Weighted Anderson clusters for a spin-(½, ½, ½, ½, 1) Heisenberg strip with five sites, one triangle and one hexagon per cell

Each cell n ∈ ℤ has spins aₙ, bₙ, cₙ, dₙ and fₙ of lengths ½, ½, ½, ½ and 1 (ħ = 1), and

H = Σₙ [aₙ·bₙ + aₙ·cₙ + aₙ·dₙ + bₙ·fₙ + fₙ·bₙ₊₁ + cₙ·dₙ + dₙ·aₙ₊₁].

Bound the ground-state energy per cell, e, by sharing each coupling among its copies in a finite cluster, equally and then optimally.

Gaps come from the printed, rounded bounds.

If the translates of K add up to H, then e is at least K's lowest level. All bounds are verified and rounded outwards. On the consecutive sites d₁, f₁, a₂, b₂, c₂, d₂, f₂ (written d₁…f₂), equal shares give

K = a₂·b₂ + a₂·c₂ + a₂·d₂ + b₂·f₂ + f₁·b₂ + c₂·d₂ + d₁·a₂.

The sectors of K begin at −2.682 for total spin ½ (19 multiplets), −3.092 for 3/2 (24), −2.486 for 5/2 (16), −0.910 for 7/2 (6) and 2.25 for 9/2 (1). The lowest is a root of 64λ³ + 304λ² + 300λ − 87. So e ≥ −3.092.

On c₁…f₂, equal shares give

K = a₂·b₂ + a₂·c₂ + a₂·d₂ + b₂·f₂ + f₁·b₂ + (1/2) (c₁·d₁ + c₂·d₂) + d₁·a₂.

The lowest sectors of K begin at −2.700 for total spin 0 (19 multiplets), −3.046 for 1 (43), −2.924 for 2 (40) and −2.525 for 3 (22). So e ≥ −3.046.

The lowest multiplet has ⟨c₁·d₁⟩ = −0.62 and ⟨c₂·d₂⟩ = 0.25. To first order, moving part of a positive coupling to a copy with a higher mean raises the level. Optimizing and rounding gives

K = a₂·b₂ + a₂·c₂ + a₂·d₂ + b₂·f₂ + f₁·b₂ + 0.3 c₁·d₁ + 0.7 c₂·d₂ + d₁·a₂.

The lowest sectors of K begin at −2.692 for total spin 0, −2.877 for 1, −2.9133 for 2 and −2.506 for 3. So e ≥ −2.914. This cluster's −2.900 in the table below uses the shares before rounding.

Matrix-product states of bond dimension χ give e ≤ −2.349 (χ = 2), −2.703 (χ = 4), −2.740 (χ = 8), −2.752 (χ = 16), −2.756 (χ = 32) and −2.757 (χ = 48). For 11 of the 24 clusters tried, picked by their results, the table has the lower bound with equal shares, that level's total spin, and the bound with optimized shares. A gap is the distance to −2.757 as a fraction of |e| ≈ 2.757.

cluster | spins | states | equal shares | total spin | gap | optimized | gap | time
d₁…f₂ | 7 | 288 | −3.092 | 3/2 | 12% | −3.092 | 12% | 0.01 s
c₁…f₂ | 8 | 576 | −3.046 | 1 | 10% | −2.900 | 5.2% | 0.02 s
a₁…d₂ | 9 | 768 | −3.555 | 0 | 29% | −3.326 | 21% | 0.08 s
b₁…f₂ | 9 | 1152 | −3.163 | ½ | 15% | −2.900 | 5.2% | 0.07 s
c₁…a₃ | 9 | 1152 | −3.191 | 3/2 | 16% | −2.888 | 4.8% | 0.04 s
d₁…b₃ | 9 | 1152 | −3.001 | 3/2 | 8.9% | −2.880 | 4.5% | 0.05 s
f₁…c₃ | 9 | 1152 | −3.161 | 3/2 | 15% | −2.933 | 6.4% | 0.07 s
a₁…f₂ | 10 | 2304 | −3.204 | 1 | 16% | −2.868 | 4.0% | 0.1 s
a₁…a₃ | 11 | 4608 | −3.045 | ½ | 10% | −2.852 | 3.4% | 0.2 s
d₁…f₃ | 12 | 13824 | −2.897 | 5/2 | 5.1% | −2.817 | 2.2% | 0.5 s
a₁…c₃ | 13 | 18432 | −3.107 | ½ | 13% | −2.845 | 3.2% | 1 s

So −2.817 ≤ e ≤ −2.757. The lower bound comes from the row d₁…f₃, by a separate certificate that is not printed. Optimized, d₁…b₃ already beats the −2.897 of twelve spins with equal shares. The cluster a₁…d₂, which cuts f₀·b₁, d₀·a₁ on the left and b₂·f₂, d₂·a₃ on the right, leaves an optimized gap of 0.569, which is 4.6 times the 0.123 of d₁…b₃, which cuts a₁·d₁, b₁·f₁, c₁·d₁ on the left and a₃·c₃, a₃·d₃, b₃·f₃ on the right.

On d₁…f₃, the rounded shares below, listed from left to right, prove e ≥ −2.818. This cluster's −2.817 in the table above uses the shares before rounding. At the optimum, some state of the lowest level gives all copies of a term one mean. The means are uncertified.

term | copies' means at equal shares | new shares | common mean at the optimum | trial state
aₙ·bₙ | −0.16, −0.27 | 0.41, 0.59 | −0.202 | −0.194
aₙ·cₙ | −0.10, 0.00 | 0.6, 0.4 | −0.274 | −0.293
aₙ·dₙ | −0.08, 0.00 | 0.64, 0.36 | −0.055 | −0.037
bₙ·fₙ | −0.68, −0.73 | 0.49, 0.51 | −0.714 | −0.703
fₙ·bₙ₊₁ | −0.76, −0.67 | 0.42, 0.58 | −0.715 | −0.704
cₙ·dₙ | −0.44, −0.75 | 0.75, 0.25 | −0.346 | −0.332
dₙ·aₙ₊₁ | −0.66, −0.49 | 0.25, 0.75 | −0.511 | −0.494

With coupling J on dₙ·aₙ₊₁, the cluster c₁…f₂ has these rounded best shares. The upper bounds use χ ≤ 16.

J | equal-share bound | shares of cₙ·dₙ | e ≥ | e ≤
0.25 | −2.911 | 0.1, 0.9 | −2.565 | −2.475
0.5 | −2.937 | 0.2, 0.8 | −2.656 | −2.535
1.5 | −3.227 | 0.44, 0.56 | −3.181 | −3.019
2 | −3.485 | 0.52, 0.48 | −3.476 | −3.316